He₂³⁺ at a bond length of 4, lowest σu state: a lower bound from the local energy, built term by term

An electron moves around two fixed nuclei on the z axis: A, of charge 2, at z = −2, and B, of charge 2, at z = 2. Its distances are a from A and b from B. E is the lowest level with angular momentum 0 about the z axis that is odd in z. In atomic units, without the constant Coulomb energy between A and B,
  H = −∇²/2 + V, with V = −2/a − 2/b.
A large variational calculation gives E ≈ −2.49442 (computed), and the continuum for this symmetry starts at 0. The task is to prove a lower bound without a basis set.

Use the prolate spheroidal coordinates λ = (a + b)/4 and μ = (a − b)/4, and let p = λ² − μ², so that λ ≥ 1, −1 ≤ μ ≤ 1 and V = −2λ/p. The lowest state is unique and has no nodes beyond those that its symmetry forces, so it is χ times a function of λ and μ that is even in μ, where χ = z. As ∇²χ = 0, ∇²(χf) = χΔf, where Δf = ∇²f + 2∇χ·∇f/χ. Then
  |∇λ|² = (λ² − 1)/(4p), |∇μ|² = (1 − μ²)/(4p), ∇λ·∇μ = 0, Δλ = λ/p − 1/(2λp), Δμ = 1/(2μp) − μ/p.

The local energy of φ = χ exp(−S) is
  W = Hφ/φ = V + ΔS/2 − |∇S|²/2.
For any state ψ of this form, integration by parts gives ⟨ψ|H − W|ψ⟩ = ∫|∇ψ − ψ∇φ/φ|²/2 ≥ 0, so E ≥ inf W (Barta's inequality). Here S must be finite inside the region. It may have cusps, but no kink across a surface, which would add a delta function to W. W is concave in the coefficients of S, so optimizing them is a convex problem with one constraint for each configuration, and only a few constraints are active. Adding a multiple of f to S changes W at the rate Δf/2 − ∇S·∇f. It can raise the best bound by at most its coefficient times the sum of these rates, weighted by the active constraints' Lagrange multipliers. Limits are for ε → 0⁺. Where W diverges, the constraint is that its leading coefficient is not negative, and the rates are those of that coefficient. The rates use the printed coefficients. Multipliers and optimized values are only computed. The multipliers add up to 1, apart from those where W diverges, and negligible ones are left out. “Proved” means that W ≥ the bound, with its denominators cleared, was verified rigorously for all configurations by Bernstein subdivision. Proved bounds are rounded down, and the gaps and their percentages come from the bounds and E as printed.

Start with S = αλ, for which
  W = −α/(4λp) − α²(λ² − 1)/(8p) + (α − 4)λ/(2p).
With α = 8, E ≥ −8 is proved, which leaves a gap of 5.5 to the computed E.
At the optimum, the active constraints are:
  (1) λ = 1/ε + 1, μ = 0 (far away, in the midplane): W → −α²/8, multiplier 1
  (2) λ = 1 + ε, μ = 1 (at B): εW → α/8 − 1, multiplier 16

Each new term comes from a scan of simple ones, with constants sized from the variational wave function. Every candidate in turn is added, with all the coefficients roughly optimized, and one is picked by how much of the gap it closes, with a penalty for a long Δf. The other candidates shown are sampled afterwards, favouring those that gain, but leaving out any that beat it or nearly tie. Pairs of the candidates shown are tried too, though some may be skipped. A pair is kept only if it looks clearly better than those tried that include the term picked and have no tiny coefficient. The search also tries dropping a term that it added earlier, or changing any constant in it. These tries are reported only when they are adopted.

Round 1. About 25 candidates are tried for a term βf, including these:
  f = 1/(4 + μ) + 1/(4 − μ), Δf = −4(48 − 79μ² + μ⁴)/((λ² − μ²)(μ² − 16)³).
  f = 1/λ², Δf = −(1/λ⁴ + 1/λ²)/(2p).
  f = μ²/λ, Δf = 3(1/λ − 2μ²/λ)/(2p).
  f = ln(λ), Δf = (3 − 1/λ²)/(4p).
  f = μ²/(2 + μ²), Δf = (6 − 11μ² − μ⁴)/((2 + μ²)³(λ² − μ²)).
  f = μ²/(1 + λ), Δf = (2(3 − 5μ²)/(1 + λ) + 2μ²/(λ(1 + λ)²) − 4λμ²/(1 + λ)² + 2μ²(λ² − 1)/(1 + λ)³)/(4p).
  f = λμ², Δf = (3λ − μ²/λ − 3λμ²)/(2p).
With all the coefficients optimized again:
  f | rates at (1), (2) | weighted sum | best β | bound
  1/(4 + μ) + 1/(4 − μ) | 0, −0.0089 | −0.14 | −48 | −3.0
  1/λ² | 0, −0.25 | −4 | −0.47 | −6.4
  μ²/λ | 0, −0.38 | −6.1 | −1.7 | −2.8
  ln(λ) | 0, 0.13 | 2.1 | 0.97 | −6.2
  μ²/(2 + μ²) | 0, −0.056 | −0.90 | −6.6 | −3.2
  μ²/(1 + λ) | 0, −0.16 | −2.6 | −3.1 | −2.7
  λμ² | 0, −0.13 | −2.1 | −2.2 | −4.3
Keep μ²/(1 + λ), so that S = αλ + βμ²/(1 + λ).
With β = −3.1 and α = 4.45, E ≥ −2.71 is proved, which leaves a gap of 0.22.
At the optimum, the active constraints are:
  (1) λ = 1.48, μ = 1 (on the axis, 0.96 from B): multiplier 0.56
  (2) λ = 1, μ = 0.86 (between A and B, 0.28 from B): W = −0.09245β² + 625α/651 − 5339β/10416 − 5000/651, multiplier 0.44
Constraint (1) lies on μ = 1, where
  W = −β/(2(1 + λ)(λ² − 1)) + β/(4λ(1 + λ)²(λ² − 1)) − βλ/(2(1 + λ)²(λ² − 1)) + β/(4(1 + λ)³) − α/(4λ(λ² − 1)) + (α − 4)λ/(2(λ² − 1)) − (α − β/(1 + λ)²)²/8.

Round 2. About 25 candidates are tried for a term γf, including these:
  f = 1/λ, Δf = −1/(2λp).
  f = ln(0.5 + λ), Δf = (−2/(λ(0.5 + λ)) + 4λ/(0.5 + λ) − (λ² − 1)/(0.5 + λ)²)/(4p).
  f = ln(λ).
  f = μ²/(2 + μ²).
One more from the sample is left out, because its weighted sum of rates is unreliable.
With all the coefficients optimized again:
  f | rates at (1), (2) | weighted sum | best γ | bound
  1/λ | 0.42, −0.96 | −0.19 | −0.63 | −2.648
  ln(0.5 + λ) | −0.42, 0.64 | 0.046 | 2.7 | −2.655
  ln(λ) | −0.57, 0.96 | 0.10 | 1.3 | −2.652
  μ²/(2 + μ²) | −0.093, 0.055 | −0.028 | −2.5 | −2.635
Keep μ²/(2 + μ²), so that S = αλ + βμ²/(1 + λ) + γμ²/(2 + μ²).
With γ = −2.5, β = −1.9 and α = 4.59, E ≥ −2.642 is proved, which leaves a gap of 0.15.
At the optimum, the active constraints are:
  (1) λ = 1, μ = 0.87 (between A and B, 0.26 from B): multiplier 0.49
  (2) λ = 2.2, μ = 1 (on the axis, 2.4 from B): multiplier 0.28
  (3) λ = 1/ε + 1, μ = 0 (far away, in the midplane): W → −α²/8, multiplier 0.23
Constraint (1) lies on λ = 1, where
  W = β/8 + (α + β − 8)/(4(1 − μ²)) − 9βμ²/(16(1 − μ²)) + γ/(2(1 − μ²)(2 + μ²)) − γμ²/((1 − μ²)(2 + μ²)) − γμ²/(2(1 − μ²)(2 + μ²)²) + γμ⁴/((1 − μ²)(2 + μ²)²) + γ/(4(2 + μ²)) − 5γμ²/(4(2 + μ²)²) + γμ⁴/(2 + μ²)³ − (βμ + 2γμ/(2 + μ²) − 2γμ³/(2 + μ²)²)²/8.

Round 3. About 20 candidates are tried for a term δf, including these:
  f = ln(λ² + μ²), Δf = (2 + 3λ² + 3μ²)/(2(λ² + μ²)²).
  f = ln(4 + μ) + ln(4 − μ), Δf = −3(16 − 27μ² + μ⁴)/(2(λ² − μ²)(μ² − 16)²).
  f = 1/λ².
  f = μ⁴/λ², Δf = (10μ²/λ² − μ⁴/λ⁴ − 15μ⁴/λ²)/(2p).
With all the coefficients optimized again:
  f | rates at (1), (2), (3) | weighted sum | best δ | bound
  ln(λ² + μ²) | 1.3, −0.76, 0 | 0.42 | 1.1 | −2.534
  ln(4 + μ) + ln(4 − μ) | −0.029, 0.0087, 0 | −0.012 | −2.4 | −2.622
  1/λ² | −2.1, 0.21, 0 | −0.97 | −0.051 | −2.588
  μ⁴/λ² | 0.20, 0.15, 0 | 0.14 | 0.027 | −2.634
Keep ln(λ² + μ²), so that S = αλ + βμ²/(1 + λ) + γμ²/(2 + μ²) + δ ln(λ² + μ²).
With δ = 1.1, γ = −3.45, β = −2.6 and α = 3.36, E ≥ −2.535 is proved, which leaves a gap of 0.041.
At the optimum, the active constraints are:
  (1) λ = 1.37, μ = 1 (on the axis, 0.74 from B): multiplier 0.37
  (2) λ = 1, μ = 0.87 (between A and B, 0.26 from B): multiplier 0.33
  (3) λ = 1.4, μ = 0.2 (2.4 from B): multiplier 0.21
  (4) λ = 1.257, μ = 0.89 (0.73 from B): multiplier 0.09

Round 4. About 20 candidates are tried for a term ηf, including these:
  f = 1/λ².
  f = 1/λ.
  f = μ⁴, Δf = (5μ² − 7μ⁴)/p.
  f = ln(λ).
  f = μ²/(0.5 + μ²), Δf = (3 − 7μ² − 2μ⁴)/((1 + 2μ²)³(λ² − μ²)).
With all the coefficients optimized again:
  f | rates at (1), (2), (3), (4) | weighted sum | best η | bound
  1/λ² | 0.71, −2.1, 0.35, 0.59 | −0.30 | −0.073 | −2.5205
  1/λ | 0.44, −1.0, 0.22, 0.32 | −0.092 | −0.20 | −2.5215
  μ⁴ | −1.1, 1.3, 0.053, 0.25 | 0.056 | 0.029 | −2.5329
  ln(λ) | −0.537, 1.03, −0.277, −0.346 | 0.052 | 0.36 | −2.5227
  μ²/(0.5 + μ²) | −0.13, −0.067, 0.64, −0.041 | 0.061 | 0.11 | −2.5319
Keep 1/λ², so that S = αλ + βμ²/(1 + λ) + γμ²/(2 + μ²) + δ ln(λ² + μ²) + η/λ².
With η = −0.07, δ = 0.8, γ = −3.67, β = −2.17 and α = 3.611, E ≥ −2.522 is proved, which leaves a gap of 0.028.

In all, S = 3.611λ − 2.17μ²/(1 + λ) − 3.67μ²/(2 + μ²) + 0.8 ln(λ² + μ²) − 0.07/λ²
gives E ≥ −2.522. The gap is 0.50% of the first one, and 1.1% of the binding energy. Optimized, all the terms give −2.521, and leaving out one that was added earlier would give:
  without μ²/(1 + λ): −2.88
  without μ²/(2 + μ²): −2.644
  without ln(λ² + μ²): −2.588